Bounds on the spin states of two spin-3/2 ions joined by a ligand at 150°

The cluster has eight orbitals and 10 electrons, with model parameters in eV:
- ions A and B: orbitals d₁, d₂ and d₃ at ε = −6.6; U = 4, J = 0.6
- ligand L: orbitals x and y at ε = −6; U = 3, J = 0.6
Each atom has Σ εᵢnᵢ + U Σ nᵢ↑nᵢ↓, plus Kanamori's (U − 5J/2)nᵢnⱼ − 2J Sᵢ·Sⱼ + J(c†ᵢ↑c†ᵢ↓cⱼ↓cⱼ↑ + h.c.) for each pair of its orbitals. The hopping −t Σσ (c†ᵢσ cⱼσ + h.c.) has t = 0.97 for A(d₁)–L(x); t = −0.97 for B(d₁)–L(x); t = 0.26 for A(d₁)–L(y) and B(d₁)–L(y).

E(S) is this finite model's lowest energy with total spin S, measured from −38.4 eV, the rounded minimum without hopping. Which spin is lowest, and how much of the Hilbert space does a proof need?

Bounds are rounded outwards (lower ones down, upper ones up, after a tiny safety margin that can shift even round values). Unless stated otherwise, differences and percentages come from the printed numbers.

Write n(s) for an atom with n electrons and spin s. The atomic multiplets used below are
- A and B: 2(1) at −11; 2(0) at −9.8; 3(3/2) at −13.2; 3(1/2) at −11.4; 4(1) at −10.2; 4(0) at −9
- L: 2(1) at −10.8; 2(0) at −9.6 and −8.4; 3(1/2) at −12; 4(0) at −12

Sort the states of spin S into classes by the multiplet on each atom, merging classes that differ by a symmetry of the bond pattern. If a state's parts have lengths xₖ, then ⟨H⟩ ≥ Σ fₖxₖ² − 2Σ τₖₗxₖxₗ, where fₖ is class k's atomic energy and τₖₗ, for l < k, is the norm of the hopping between two classes. So this comparison matrix's lowest eigenvalue bounds E(S) from below. H also conserves the parity of the electron count in each of {A(d₁), L(x), L(y), B(d₁)}, A(d₂), A(d₃), B(d₂) and B(d₃), so each parity sector can have its own matrix, and E(S) is at least the least of their bounds. Numerically a lowest state lies in (even, odd, odd, odd, odd) for S = 0 and 3. There the matrix has 13 classes for S = 0 and three classes for S = 3.

class | A L B | f | τ to earlier rows, S = 0 | τ to earlier rows, S = 3 | x² at the bound, S = 0 | true weight
1 | 3(3/2) 4(0) 3(3/2) | 0 | – | – | 0.804 | 0.823
2 | 4(1) 3(1/2) 3(3/2) | 3 | 1.42 to 1 | 1.42 to 1 | 0.178 | 0.165
3 | 3(1/2) 4(0) 3(1/2) | 3.6 | – | no such state | 0.0003 | 0.00006
4 | 4(1) 3(1/2) 3(1/2) | 4.8 | 1.42 to 3 | no such state | 0.002 | 0.0007
5 | 4(1) 4(0) 2(1) | 5.2 | 1.16 to 2, 0.820 to 4 | no such state | 0.008 | 0.006
6 | 4(0) 3(1/2) 3(1/2) | 6 | 1.42 to 3 | no such state | 0.00002 | <10⁻⁵
7 | 4(1) 2(1) 4(1) | 7.2 | 0.820 to 2, 1.16 to 4 | 1.42 to 2 | 0.002 | 0.0004
8 | 4(0) 4(0) 2(0) | 7.6 | 1.42 to 6 | no such state | <10⁻⁵ | <10⁻⁵
9 | 4(1) 2(0) 4(1) | 8.4 | 1.16 to 2, 0.820 to 4 | no such state | 0.003 | 0.003
10 | 4(1) 2(1) 4(0) | 8.4 | 1.00 to 4, 1.00 to 6 | no such state | 0.00003 | <10⁻⁵
11 | 4(1) 2(0) 4(1) | 9.6 | 1.16 to 2, 0.820 to 4 | no such state | 0.003 | 0.002
12 | 4(0) 2(0) 4(0) | 10.8 | 1.42 to 6 | no such state | <10⁻⁵ | <10⁻⁵
13 | 4(0) 2(0) 4(0) | 12 | 1.42 to 6 | no such state | <10⁻⁵ | <10⁻⁵

With their entries unrounded, the matrices' lowest eigenvalues are at least −0.6677 and −0.6031. Next, keep all states below a cut in f. Alone they give an upper bound. Keeping their coupling to the rest, whose own block is replaced by floors from its comparison matrix, gives a lower bound. For S = 0 the cuts keep 1, 1, 146 and 525 of 1176 states. The last row is a verified diagonalization, and the others took 22 s in all.

method | E(0) | E(1) | E(2) | E(3)
classes by charge alone | ≥ −1.2429 | ≥ −1.2424 | ≥ −1.0103 | ≥ −0.6187
classes by multiplet | ≥ −0.7020 | ≥ −1.0570 | ≥ −0.9827 | ≥ −0.6187
classes by multiplet and parity | ≥ −0.6677 | ≥ −0.8187 | ≥ −0.8098 | ≥ −0.6031
cut at 1 eV | [−0.668, 0.001] | [−0.819, 0.001] | [−0.810, 0.001] | [−0.604, 0.001]
cut at 3 eV | [−0.668, 0.001] | [−0.819, 0.001] | [−0.810, 0.001] | [−0.604, 0.001]
cut at 6 eV | [−0.6669, −0.5914] | [−0.6831, −0.5872] | [−0.6072, −0.5788] | [−0.5753, −0.5656]
cut at 10 eV | [−0.6364, −0.6363] | [−0.6269, −0.6268] | [−0.6072, −0.6071] | [−0.5753, −0.5752]
all states | [−0.63631, −0.63630] | [−0.62685, −0.62684] | [−0.60712, −0.60711] | [−0.57521, −0.57520]

For S = 0 the multiplet bound in the sector shown misses the last row's upper end by 0.0314 eV, or 4.9% of |E(0)|, which measures the gain from hopping. Making the true state's couplings between classes all negative accounts for 0.3% of the unrounded slack; that part is interference around loops of classes. The ground state is a singlet, and the triplet is 9.45 to 9.47 meV higher. Given its upper bound, the rows down to the cut at 10 eV already exclude the other spins shown. Comparing the bounds by multiplet and parity with each other would wrongly favour S = 1. Successive intervals from S = 0 are in the ratio 1 : 2.09 : 3.37, where a Heisenberg coupling gives 1 : 2 : 3 and pure double exchange gives equal ones.

With every hopping scaled, the bound by multiplet and parity and a numerical eigenvector give these brackets.

factor | E(0) | E(1) | E(2) | E(3) | width/|E(0)|
0.25 | [−0.04201, −0.04185] | [−0.04258, −0.04179] | [−0.04262, −0.04168] | [−0.04169, −0.04150] | 0.38%
0.5 | [−0.1678, −0.1655] | [−0.178, −0.164] | [−0.178, −0.162] | [−0.1630, −0.1604] | 1.4%
1.5 | [−1.489, −1.356] | [−2.102, −1.328] | [−1.957, −1.265] | [−1.230, −1.138] | 9.8%
2 | [−2.605, −2.266] | [−4.535, −2.221] | [−3.408, −2.111] | [−1.972, −1.783] | 15%